From DQ towards DQG, one inequality at a time: CHSBr with C–S at 2.3 Å, (8e, 8o)

The model geometry is planar Cs, with these bond lengths in Å: C–S 1.60; C–Br 1.89; C–H 1.10. Angles: Br–C–S 126°, H–C–S 125°. From there C–S is set to 2.3 Å, the pieces moving rigidly. H is the Coulomb Hamiltonian of 8 electrons in the 8 natural orbitals of a ¹A′ CASSCF/cc-pVDZ solution, with 25 inner orbitals (19 a′, 6 a″) kept full. This finite model is defined by its integrals in double precision, and its lower bounds say nothing about the continuum.

Orbitals (Cs labels; main atomic weights):
1 (a′): σ(C–H); H 1s 38%, C 2s 37%
2 (a′): σ(C–Br); Br 4p 53%, C 2p 36%
3 (a′): σ(C–S); S 3p 47%, C 2p 36%
4 (a″): π(C–S); S 3p 62%, C 2p 38%
5 (a″): π*(C–S); C 2p 58%, S 3p 38%
6 (a′): σ*(C–S); S 3p 51%, C 2p 25%
7 (a′): σ*(C–Br); C 2p 44%, Br 4p 40%
8 (a′): σ*(C–H); H 1s 55%, C 2p 27%

The determinant Φ with occupations |22220000⟩ lies at −3008.1475 hartree. E is H's lowest singlet eigenvalue, in millihartree (mEh) from there, and −E will be called the correlation energy. Starting from the DQ lower bound, how much does each short violated inequality of type G buy?

Energy bounds are rounded outwards (lower ones down, upper ones up). The gaps and percentages that follow come from the printed numbers.

⟨H⟩ is linear in the one- and two-electron density matrices (the moments), so its minimum under conditions that every state obeys is a lower bound, here certified in interval arithmetic. The minimizing moments are called the optimum. With annihilators a, occupations n = a†a and their total N, ⟨B†B⟩ ≥ 0 for any linear combination B of monomials aa (D), a†a† (Q) or a†a (G). The moments are spin-invariant, and obey the sum rules ⟨X(N − 8)⟩ = ⟨XS_z⟩ = 0 for X = 1 or a†a.

Full CI (924 ¹A′ functions) gives a state Ψ with the leading weights |22220000⟩ 0.759, |22202000⟩ 0.120, |22111100⟩ 0.043, |22020200⟩ 0.024, |22002200⟩ 0.012, |20220020⟩ 0.0082 and occupations 1.977, 1.963, 1.867, 1.668, 0.333, 0.135, 0.035, 0.022. Ψ proves E ≤ −181.7 and is numerically exact, so a lower bound's gap to that is its own slack. DQ gives E ≥ −1074.4, a gap of 491% of the correlation energy, and DQG gives E ≥ −206.9 (14%, in 0.2 s). Each step below finds a few monomials that expose a violation in the last optimum, imposes the condition on all their combinations (a small block of its matrix), and minimizes again. Progress is given as a share of the way from DQ to DQG. Moments are uncertified, and those of the DQ optimum include the occupations 1.453, 1.419, 1.028, 1.025, 0.974, 0.981, 0.583, 0.538.

Step 1. The optimum violates G on orbitals 4 [π(C–S)] and 5 [π*(C–S)]. Take B₁ = a†₅↓a₄↓ and B₂ = a†₄↑a₅↑.
rounded mean of | Ψ | DQ
B₁†B₁ = n₄↓(1−n₅↓) = n₄↓ − n₄↓n₅↓ | 0.823 | 0.009
B₂†B₂ = (1−n₄↑)n₅↑ = n₅↑ − n₄↑n₅↑ | 0.155 | −0.017
B₁†B₂ = a†₄↓a₅↓a†₄↑a₅↑ = a†₄↑a†₄↓a₅↓a₅↑ | −0.327 | −0.487
The last column's −0.017 for B₂ is already impossible, and the cross term makes it worse. For B = B₁ + B₂, ⟨B†B⟩ = 0.009 − 0.017 − 2×0.487 = −0.982, against 0.324 in Ψ. Then E ≥ −1072.8, up by 1.6, and 0.2% of the way.

Step 2. The optimum violates G on orbitals 1 [σ(C–H)], 3 [σ(C–S)], 6 [σ*(C–S)] and 8 [σ*(C–H)]. Take B₁ = a†₃↑a₁↓ and B₂ = a†₆↑a₈↓.
rounded mean of | Ψ | after step 1
B₁†B₁ = n₁↓(1−n₃↑) = n₁↓ − n₁↓n₃↑ | 0.065 | 0.260
B₂†B₂ = (1−n₆↑)n₈↓ = n₈↓ − n₆↑n₈↓ | 0.009 | 0.030
B₁†B₂ = a†₁↓a₃↑a†₆↑a₈↓ = a†₁↓a†₆↑a₈↓a₃↑ | 0.005 | −0.289
In the last column the cross term's size exceeds the Cauchy–Schwarz limit √(0.260×0.030) = 0.088. For B = B₁ + B₂, ⟨B†B⟩ = 0.260 + 0.030 − 2×0.289 = −0.288, against 0.084 in Ψ. Then E ≥ −1068.3, up by 4.5, and 0.7% of the way.

Step 3. The optimum violates G on orbitals 3 [σ(C–S)], 5 [π*(C–S)] and 6 [σ*(C–S)]. Take B₁ = a†₆↑a₅↓ and B₂ = a†₃↑a₅↓.
rounded mean of | Ψ | after step 2
B₁†B₁ = n₅↓(1−n₆↑) = n₅↓ − n₅↓n₆↑ | 0.130 | 0.223
B₂†B₂ = (1−n₃↑)n₅↓ = n₅↓ − n₃↑n₅↓ | 0.029 | 0.019
B₁†B₂ = −n₅↓a†₃↑a₆↑ | −0.010 | −0.312
In the last column the cross term's size exceeds the Cauchy–Schwarz limit √(0.223×0.019) = 0.065. For B = B₁ + B₂, ⟨B†B⟩ = 0.223 + 0.019 − 2×0.312 = −0.382, against 0.139 in Ψ. Then E ≥ −1063.7, up by 4.6, and 1.2% of the way.

Step 4. The optimum violates G on orbitals 2 [σ(C–Br)], 3 [σ(C–S)], 6 [σ*(C–S)] and 7 [σ*(C–Br)]. Take B₁ = a†₃↑a₂↓ and B₂ = a†₆↑a₇↓.
rounded mean of | Ψ | after step 3
B₁†B₁ = n₂↓(1−n₃↑) = n₂↓ − n₂↓n₃↑ | 0.064 | 0.281
B₂†B₂ = (1−n₆↑)n₇↓ = n₇↓ − n₆↑n₇↓ | 0.014 | 0.069
B₁†B₂ = a†₂↓a₃↑a†₆↑a₇↓ = a†₂↓a†₆↑a₇↓a₃↑ | 0.007 | −0.483
In the last column the cross term's size exceeds the Cauchy–Schwarz limit √(0.281×0.069) = 0.139. For B = B₁ + B₂, ⟨B†B⟩ = 0.281 + 0.069 − 2×0.483 = −0.616, against 0.092 in Ψ. Then E ≥ −1040.5, up by 23.2, and 3.9% of the way.

Step 5. The optimum violates G on orbitals 3 [σ(C–S)], 7 [σ*(C–Br)] and 8 [σ*(C–H)]. Take B₁ = a†₃↑a₇↓ and B₂ = a†₃↑a₈↓.
rounded mean of | Ψ | after step 4
B₁†B₁ = (1−n₃↑)n₇↓ = n₇↓ − n₃↑n₇↓ | 0.003 | 0.059
B₂†B₂ = (1−n₃↑)n₈↓ = n₈↓ − n₃↑n₈↓ | 0.002 | −0.018
B₁†B₂ = (1 − n₃↑)a†₇↓a₈↓ | 0.000 | 0.172
The last column's −0.018 for B₂ is already impossible, and the cross term makes it worse. For B = B₁ − B₂, ⟨B†B⟩ = 0.059 − 0.018 − 2×0.172 = −0.303, against 0.005 in Ψ. Then E ≥ −1037.3, up by 3.2, and 4.3% of the way.

Step 6. The optimum violates G on orbitals 1 [σ(C–H)], 4 [π(C–S)], 5 [π*(C–S)] and 8 [σ*(C–H)]. Take B₁ = a†₄↑a₁↓, B₂ = a†₅↑a₈↓ and B₃ = a†₄↑a₈↓.
rounded mean of | Ψ | after step 5
B₁†B₁ = n₁↓(1−n₄↑) = n₁↓ − n₁↓n₄↑ | 0.163 | 0.295
B₂†B₂ = (1−n₅↑)n₈↓ = n₈↓ − n₅↑n₈↓ | 0.008 | 0.102
B₃†B₃ = (1−n₄↑)n₈↓ = n₈↓ − n₄↑n₈↓ | 0.002 | 0.050
B₁†B₂ = a†₁↓a₄↑a†₅↑a₈↓ = a†₁↓a†₅↑a₈↓a₄↑ | 0.002 | −0.189
B₁†B₃ = (1 − n₄↑)a†₁↓a₈↓ | −0.002 | −0.171
B₂†B₃ = −n₈↓a†₄↑a₅↑ | 0.000 | −0.130
For B = B₁ + B₂ + B₃, the last column gives ⟨B†B⟩ = 0.295 + 0.102 + 0.050 − 2×0.189 − 2×0.171 − 2×0.130 = −0.533, against 0.173 in Ψ. Then E ≥ −1029.5, up by 7.8, and 5.2% of the way.

Step 7. The optimum violates G on orbitals 3 [σ(C–S)], 4 [π(C–S)], 5 [π*(C–S)] and 6 [σ*(C–S)]. Take B₁ = a†₅↑a₄↑, B₂ = a†₃↑a₆↑ and B₃ = a†₄↓a₅↓.
rounded mean of | Ψ | after step 6
B₁†B₁ = n₄↑(1−n₅↑) = n₄↑ − n₄↑n₅↑ | 0.823 | 0.528
B₂†B₂ = (1−n₃↑)n₆↑ = n₆↑ − n₃↑n₆↑ | 0.056 | 0.437
B₃†B₃ = (1−n₄↓)n₅↓ = n₅↓ − n₄↓n₅↓ | 0.155 | 0.402
B₁†B₂ = a†₄↑a₅↑a†₃↑a₆↑ = −a†₃↑a†₄↑a₆↑a₅↑ | −0.027 | −0.296
B₁†B₃ = a†₄↑a₅↑a†₄↓a₅↓ = a†₄↑a†₄↓a₅↓a₅↑ | −0.327 | −0.461
B₂†B₃ = a†₆↑a₃↑a†₄↓a₅↓ = −a†₄↓a†₆↑a₅↓a₃↑ | 0.014 | −0.240
For B = B₁ + B₂ + B₃, the last column gives ⟨B†B⟩ = 0.528 + 0.437 + 0.402 − 2×0.296 − 2×0.461 − 2×0.240 = −0.627, against 0.354 in Ψ. Then E ≥ −1018.9, up by 10.6, and 6.4% of the way.

Step 8. The optimum violates G on orbitals 1 [σ(C–H)], 3 [σ(C–S)], 6 [σ*(C–S)] and 8 [σ*(C–H)]. Take B₁ = a†₆↑a₁↓ and B₂ = a†₃↑a₈↓.
rounded mean of | Ψ | after step 7
B₁†B₁ = n₁↓(1−n₆↑) = n₁↓ − n₁↓n₆↑ | 0.923 | 0.358
B₂†B₂ = (1−n₃↑)n₈↓ = n₈↓ − n₃↑n₈↓ | 0.002 | 0.009
B₁†B₂ = a†₁↓a₆↑a†₃↑a₈↓ = a†₁↓a†₃↑a₈↓a₆↑ | −0.015 | −0.273
In the last column the cross term's size exceeds the Cauchy–Schwarz limit √(0.358×0.009) = 0.057. For B = B₁ + B₂, ⟨B†B⟩ = 0.358 + 0.009 − 2×0.273 = −0.179, against 0.895 in Ψ. Then E ≥ −1008.5, up by 10.4, and 7.6% of the way.

Step 9. The optimum violates G on orbitals 3 [σ(C–S)], 4 [π(C–S)], 5 [π*(C–S)] and 6 [σ*(C–S)]. Take B₁ = a†₆↑a₄↓, B₂ = a†₃↑a₅↓ and B₃ = a†₆↑a₅↓.
rounded mean of | Ψ | after step 8
B₁†B₁ = n₄↓(1−n₆↑) = n₄↓ − n₄↓n₆↑ | 0.796 | 0.402
B₂†B₂ = (1−n₃↑)n₅↓ = n₅↓ − n₃↑n₅↓ | 0.029 | 0.208
B₃†B₃ = n₅↓(1−n₆↑) = n₅↓ − n₅↓n₆↑ | 0.130 | 0.150
B₁†B₂ = a†₄↓a₆↑a†₃↑a₅↓ = a†₃↑a†₄↓a₆↑a₅↓ | 0.115 | 0.322
B₁†B₃ = (1 − n₆↑)a†₄↓a₅↓ | −0.002 | 0.130
B₂†B₃ = −n₅↓a†₆↑a₃↑ | −0.010 | −0.177
For B = B₁ − B₂ − B₃, the last column gives ⟨B†B⟩ = 0.402 + 0.208 + 0.150 − 2×0.322 − 2×0.130 − 2×0.177 = −0.498, against 0.709 in Ψ. Then E ≥ −991.7, up by 16.8, and 9.5% of the way.

Step 10. The optimum violates G on orbitals 2 [σ(C–Br)], 4 [π(C–S)], 5 [π*(C–S)] and 7 [σ*(C–Br)]. Take B₁ = a†₇↑a₄↓, B₂ = a†₇↑a₅↓ and B₃ = a†₂↑a₄↓.
rounded mean of | Ψ | after step 9
B₁†B₁ = n₄↓(1−n₇↑) = n₄↓ − n₄↓n₇↑ | 0.820 | 0.394
B₂†B₂ = n₅↓(1−n₇↑) = n₅↓ − n₅↓n₇↑ | 0.162 | 0.205
B₃†B₃ = (1−n₂↑)n₄↓ = n₄↓ − n₂↑n₄↓ | 0.014 | 0.075
B₁†B₂ = (1 − n₇↑)a†₄↓a₅↓ | 0.000 | −0.157
B₁†B₃ = −n₄↓a†₂↑a₇↑ | −0.003 | −0.183
B₂†B₃ = a†₅↓a₇↑a†₂↑a₄↓ = a†₂↑a†₅↓a₇↑a₄↓ | 0.004 | −0.170
For B = B₁ + B₂ + B₃, the last column gives ⟨B†B⟩ = 0.394 + 0.205 + 0.075 − 2×0.157 − 2×0.183 − 2×0.170 = −0.346, against 0.998 in Ψ. Then E ≥ −984.4, up by 7.3, and 10% of the way.

Some later steps, taken in the same way:
step | type | the block's lowest eigenvalue | E ≥ | of the way | gap over −E
15 | G | −0.064 | −972.0 | 12% | 435%
20 | G | −0.14 | −948.3 | 15% | 422%
30 | G | −0.065 | −921.8 | 18% | 407%
40 | G | −0.046 | −912.8 | 19% | 402%

At step 10, withdrawing the block of step 1, 2, 3, 4, 5, 6, 7, 8, 9 or 10 would cost under 0.1, 15.2, under 0.1, 12.3, 0.8, 25.3, 19.3, 7.1, 17.0 or 7.3 mEh. After step 40, the whole matrix still has an eigenvalue of −2.0 in G.